Ising model on the triangular lattice, with J₁, J₃, W and h

The infinite triangular lattice consists of the integer points (x, y), with metric R² = x² + xy + y². Each site has a spin σ = ±1, and H = Σ J σᵢσⱼ + Σ W σᵢσⱼσₖ − Σ h σᵢ, counting each pair once, with couplings labelled by symmetry class. W acts on every image of the straight row (0,0), (1,0), (2,0) (3 per site).

class | R² | example | pairs per site
1 | 1 | (0,0) to (1,0) | 3
3 | 4 | (0,0) to (2,0) | 3

Bound the ground-state energy per site, E₀, for (J₁, J₃, W, h) = (5, 1, 1, 2), (4, 2, −1, 4), (6, −2, 1, 26), (3, −1, −1, 1) and (−3, 1, −1, 1).

With spatial averages M = ⟨σ⟩, C = ⟨σᵢσⱼ⟩ and T = ⟨σᵢσⱼσₖ⟩, the energy per site is E = 3J₁C₁ + 3J₃C₃ + 3WT − hM. An inequality that holds in every state of a small cluster can be averaged over all the cluster's symmetry images. That makes it a linear constraint on these moments in any configuration, periodic or not. Below, a, b, c, … are the values on a cluster's sites, in order, and brackets give the classes of their pairs. Each step adds a constraint that the last optimum violates, and minimizes E again. The steps were picked from a wider search, with the final certificate known.

For (5, 1, 1, 2), E = −2M + 15C₁ + 3C₃ + 3T. Term by term, E ≥ −23 at the moments (M, C₁, C₃, T) = (1, −1, −1, −1).
On the pair a (0,0), b (1,0) [in class 1], L₁ = ⟨(1−a)(1−b)⟩ = 1 − 2M + C₁ ≥ 0. It was −2 at the last optimum; now linear programming gives E ≥ −21 at (0, −1, −1, −1).
On the equilateral triangle a (0,0), b (1,0), c (0,1) [all pairs in class 1], ⟨(a+b+c)²⟩ = 3 + 6C₁ ≥ 1, as the sum is odd, so L₂ = 1 + 3C₁ ≥ 0. It was −2; now E ≥ −35/3 at (1/3, −1/3, −1, −1).
On (0,0), (2,0) [in class 3], L₃ = ⟨(1−a)(1−b)⟩ = 1 − 2M + C₃ ≥ 0. It was −2/3; now E ≥ −11 at (0, −1/3, −1, −1).
On (0,0), (2,0), (0,2) [all pairs in class 3], (a+b+c)² ≥ 1 gives L₄ = 1 + 3C₃ ≥ 0. It was −2; now E ≥ −29/3 at (1/3, −1/3, −1/3, −1).
The certificate is E + 29/3 = L₁ + (14/3)L₂ + L₄ + 3(1 + T), in which no term is negative. From above, a search of periodic cells suggests σ = −1 only where x − y ≡ 0 mod 3 (3-site √3×√3 cell). Per cell 6 of 9 and 6 of 9 pairs are antiparallel, which matches the optimum, so E₀ = −29/3.
Relative to the ordering energy (a uniformly random configuration’s energy minus this one’s), 29/3, the gap went 138%, 117%, 21%, 14%, 0, and dropping one constraint reopens it to 97% (L₂) or 14% (L₄). Dropping just L₁ costs nothing. The simpler choice of σ = −1 only where y ≡ 0 mod 2 (2-site cell) has moments (0, −1/3, 1, 0), so the certificate's nonzero terms are L₁ = 2/3, L₄ = 4 and 1 + T = 1, and it lies 2/3 + 4 + 3·1 = 23/3 above the lower bound.

For (4, 2, −1, 4), E = −4M + 12C₁ + 6C₃ − 3T. With L₁ to L₄, E ≥ −31/3 at (1/3, −1/3, −1/3, 1).
On (0,0), (1,0), (2,0) [ab, bc in class 1; ac in 3; abc in T], L₅ = ⟨(1−a)(1−b)(1−c)⟩ = 1 − 3M + 2C₁ + C₃ − T ≥ 0. It was −2; now E ≥ −23/3 at (−1/3, −1/3, −1/3, 1).
The certificate is E + 23/3 = (28/9)L₂ + (14/9)L₄ + (4/3)L₅ + (5/3)(1 − T). Take σ = +1 only where x − y ≡ 0 mod 3 (3-site √3×√3 cell). Per cell 6 of 9 and 6 of 9 pairs are antiparallel, which matches the optimum, so E₀ = −23/3.
Relative to the ordering energy, 23/3, the gap went 35%, 0, and dropping one constraint reopens it to 81% (L₂), 41% (L₄) or 35% (L₅). For general couplings the multipliers are (9J₁ − 2h)/9 on L₂, (9J₃ − h)/9 on L₄, h/3 on L₅ and (−9W − h)/3 on (1 − T). Varying h alone, the proof holds for 0 ≤ h ≤ 9. Above 9 the structure is beaten by σ = −1 only where x − y ≡ 0 mod 3 (3-site √3×√3 cell), with moments (1/3, −1/3, −1/3, −1).

For (6, −2, 1, 26), E = −26M + 18C₁ − 6C₃ + 3T. With L₁ to L₅, E ≥ −71/3 at (1/3, −1/3, 1, −1).
On (0,0), (1,0), (2,0) [ac in class 3; abc in T], ⟨(1−a)(1−b)(1+c) + (1+a)(1−b)(1−c)⟩ = 2 − 2M − 2C₃ + 2T, so L₆ = 1 − M − C₃ + T ≥ 0. It was −4/3; now E ≥ −59/3 at (1/3, −1/3, 1, 1/3).
On a (1,−1), b (0,0), c (1,0), d (2,0), e (0,1) [ab, ac, bc, be, cd, ce in 1; ad, ae, de in a further class 2, with R² = 3; bd in 3], ⟨(2a+3b+2c−d+2e−3)²⟩ = 31 − 48M + 48C₁ − 6C₃ ≥ 1, so L₇ = 5 − 8M + 8C₁ − C₃ ≥ 0. It was −4/3; now E ≥ −35/2 at (1/2, 0, 1, 1/2).
The certificate is E + 35/2 = 5L₁ + 3L₆ + (13/8)L₇ + (11/8)(1 − C₃). Take σ = −1 only at (0,0), with periods (2,0), (0,2) (4-site 2×2 cell). Per cell 6 of 12 and 0 of 12 pairs are antiparallel, which matches the optimum, so E₀ = −35/2.
Relative to the ordering energy, 35/2, the gap went 35%, 12%, 0, and dropping one constraint reopens it to 26% (L₆) or 12% (L₇). Dropping just L₁ costs nothing. As T = 1/2 − L₁ + L₆ + (1/8)L₇ − (9/8)(1 − C₃), any configuration within ε of E₀ has 1/2 − (9/11)ε ≤ T ≤ 1/2 + (1/3)ε.

For (3, −1, −1, 1), E = −M + 9C₁ − 3C₃ − 3T. With L₁ to L₇, E ≥ −82/9 at (1/9, −1/3, 1, 1).
On the sites of L₆, ⟨(1−a)(1+b)(1+c) + (1+a)(1+b)(1−c)⟩ = 2 + 2M − 2C₃ − 2T, so L₈ = 1 + M − C₃ − T ≥ 0. It was −8/9; now E ≥ −34/5 at (1/5, −1/3, 11/15, 7/15).
On the sites of L₇, ⟨(2a+3b+2c−d+2e−1)²⟩ = 23 − 16M + 48C₁ − 6C₃ ≥ 1, so L₉ = 11 − 8M + 24C₁ − 3C₃ ≥ 0. It was −4/5; now E ≥ −46/7 at (1/7, −1/3, 13/21, 11/21).
On a (0,0), b (1,0), c (2,0), d (0,1), e (1,1), add these lines, whose means follow the arrows:
  −(a + b + c) − 2(d + e) → −7M
  2(ad + bd + be + ce + de) + ab + bc → 12C₁
  −ac → −C₃
  −abc → −T
Over 2⁵ states the least sum is −5, so L₁₀ = 5 − 7M + 12C₁ − C₃ − T ≥ 0. It was −8/7; now E ≥ −6 at (0, −1/3, 1, 0).
The certificate is E + 6 = L₂ + (5/2)L₈ + (1/2)L₁₀. Take σ = −1 only where y ≡ 0 mod 2 (2-site cell). Per cell 4 of 6 and 0 of 6 pairs are antiparallel, which matches the optimum, so E₀ = −6.
Relative to the ordering energy, 6, the gap went 52%, 13%, 9.5%, 0, and dropping one constraint reopens it to 17% (L₂), 48% (L₈) or 9.5% (L₁₀). For general couplings the multipliers are (2J₁ + 3W − h)/2 on L₂, (−21W − h)/8 on L₈, (h − 3W)/8 on L₁₀ and 3W − 3J₃ on (1 − C₃). Varying h alone, the proof holds for −3 ≤ h ≤ 3. Above 3 the structure is beaten by σ = −1 only at (0,0), with periods (2,0), (0,2) (4-site 2×2 cell), with moments (1/2, 0, 1, 1/2).

For (−3, 1, −1, 1), E = −M − 9C₁ + 3C₃ − 3T. With L₁ to L₁₀, E ≥ −40/3 at (1/3, 1, −1/3, 1).
On (0,0), (1,0), (2,0) [ab, bc in 1; ac in 3], (a−b+c)² ≥ 1 gives L₁₁ = 1 − 2C₁ + C₃ ≥ 0. It was −4/3; now E ≥ −10 at (1, 1, 1, 1).
The certificate is E + 10 = (1/2)L₃ + (5/2)L₁₁ + 4(1 − C₁) + 3(1 − T). Take σ = +1 everywhere. Per cell 0 of 3 and 0 of 3 pairs are antiparallel, which matches the optimum, so E₀ = −10.
Relative to the ordering energy, 10, the gap went 33%, 0, and dropping one constraint reopens it to 33% (L₁₁). Dropping just L₃ costs nothing. As C₃ = 1 + L₁₁ − 2(1 − C₁), and C₃ ≤ 1 always, any configuration within ε of E₀ has 1 − (1/2)ε ≤ C₃ ≤ 1.

The searches whose results were kept took 0.07 s, with candidate clusters and inequalities already listed.